An electron in an island with two mirror planes and 11 facets

In nm, the crystal is cut out by z ≥ 0, y ≤ 5, x + z ≤ 9, x + y + z ≤ 10 and y + 2z ≤ 10, with their images under sign changes of x and y. Bound the lowest eigenvalue λ of the continuum −∇² with hard walls, and the confinement energy 38.1λ/m meV for an effective mass of m = 0.1 electron masses.

Bounds are rounded outwards (lower ones down, upper ones up). Gaps, percentages and energies in meV come from the printed bounds.

facet | copies | corners | area | distance from (0, 0, 5/2) | copies×area/distance
z = 0 | 1 | (−9, −1, 0), (−5, −5, 0), (5, −5, 0), (9, −1, 0), (9, 1, 0), (5, 5, 0), (−5, 5, 0), (−9, 1, 0) | 148 | 5/2 | 296/5
y = 5 | 2 | (−5, 5, 0), (−5/2, 5, 5/2), (5/2, 5, 5/2), (5, 5, 0) | 75/4 | 5 | 15/2
x + z = 9 | 2 | (9, −1, 0), (9, 1, 0), (9/2, 1, 9/2), (4, 0, 5), (9/2, −1, 9/2) | 19√2/2 | 13√2/4 | 76/13
x + y + z = 10 | 4 | (9, 1, 0), (5, 5, 0), (5/2, 5, 5/2), (9/2, 1, 9/2) | 14√3 | 5√3/2 | 112/5
y + 2z = 10 | 2 | (−9/2, 1, 9/2), (−4, 0, 5), (4, 0, 5), (9/2, 1, 9/2), (5/2, 5, 5/2), (−5/2, 5, 5/2) | 73√5/4 | √5 | 73/2

The volume is 370/3 + 125/2 + 247/6 + 140 + 365/6 = 2567/6, and a ball of that volume has a lower level (Faber–Krahn), so λ ≥ 0.4516. A trial state that is constant on scaled copies of the surface gives λ ≤ π²Σ(area/distance)/(3×volume) ≈ π²×131.45/(3×427.83), at most 1.011.

The section at height z has the area S = 148 − 20z for 0 ≤ z ≤ 5/2, 198 − 40z for 5/2 ≤ z ≤ 9/2 and 360 − 112z + 8z² for 9/2 ≤ z ≤ 5. By Faber–Krahn in the plane it costs at least V = (2.4048255…)²π/S, so the lowest level of −f″ + Vf is a lower bound. With each slab's least V, integrate −f″ + Vf = 0.607f downwards from f(5) = 0:

down to z | largest S | V ≥ | −f′/f
4.75 | 8.500 | 2.13 | 4.13
4.5 | 18.00 | 1.00 | 2.09
4.25 | 28.00 | 0.648 | 1.38
4 | 38.00 | 0.478 | 1.00
3.75 | 48.00 | 0.378 | 0.754
3.5 | 58.00 | 0.313 | 0.571
3.25 | 68.00 | 0.267 | 0.425
3 | 78.00 | 0.232 | 0.298
2.75 | 88.00 | 0.206 | 0.183
2.5 | 98.00 | 0.185 | 0.074
2.25 | 103.0 | 0.176 | −0.035
2 | 108.0 | 0.168 | −0.147
1.75 | 113.0 | 0.160 | −0.269
1.5 | 118.0 | 0.153 | −0.412
1.25 | 123.0 | 0.147 | −0.589
1 | 128.0 | 0.141 | −0.831
0.75 | 133.0 | 0.136 | −1.20
0.5 | 138.0 | 0.131 | −1.90
0.25 | 143.0 | 0.127 | −3.87
0 | 148.0 | 0.122 | −186

With no node, λ ≥ 0.607. Among states even under x → −x and y → −y, Liu's Crouzeix–Raviart bound (12736 faces) puts the first two levels above 0.675 and 1.1. Given the second, Lehmann–Goerisch turns each Ritz upper bound into a lower one, here with polynomials on 96 tetrahedra:

degree | functions | lower | upper | gap/upper | time
2 | 113 | 0.718 | 0.778 | 7.7% | 20 ms
3 | 396 | 0.7573 | 0.7598 | 0.33% | 40 ms
4 | 958 | 0.75887 | 0.75912 | 0.033% | 0.1 s
6 | 3303 | 0.759030 | 0.759066 | 0.0047% | 0.6 s

With 0.759030 ≤ λ ≤ 0.759066, the energy is 289.190 to 289.205 meV, of which Faber–Krahn proves 59% and the slices 80%. The lowest level that is odd under x → −x lies in [0.99229, 0.99302], by the same method, so it is 88.85 to 89.16 meV higher. The lowest level that is odd under y → −y lies in [1.2515, 1.2527], by the same method, so it is 187.61 to 188.09 meV higher.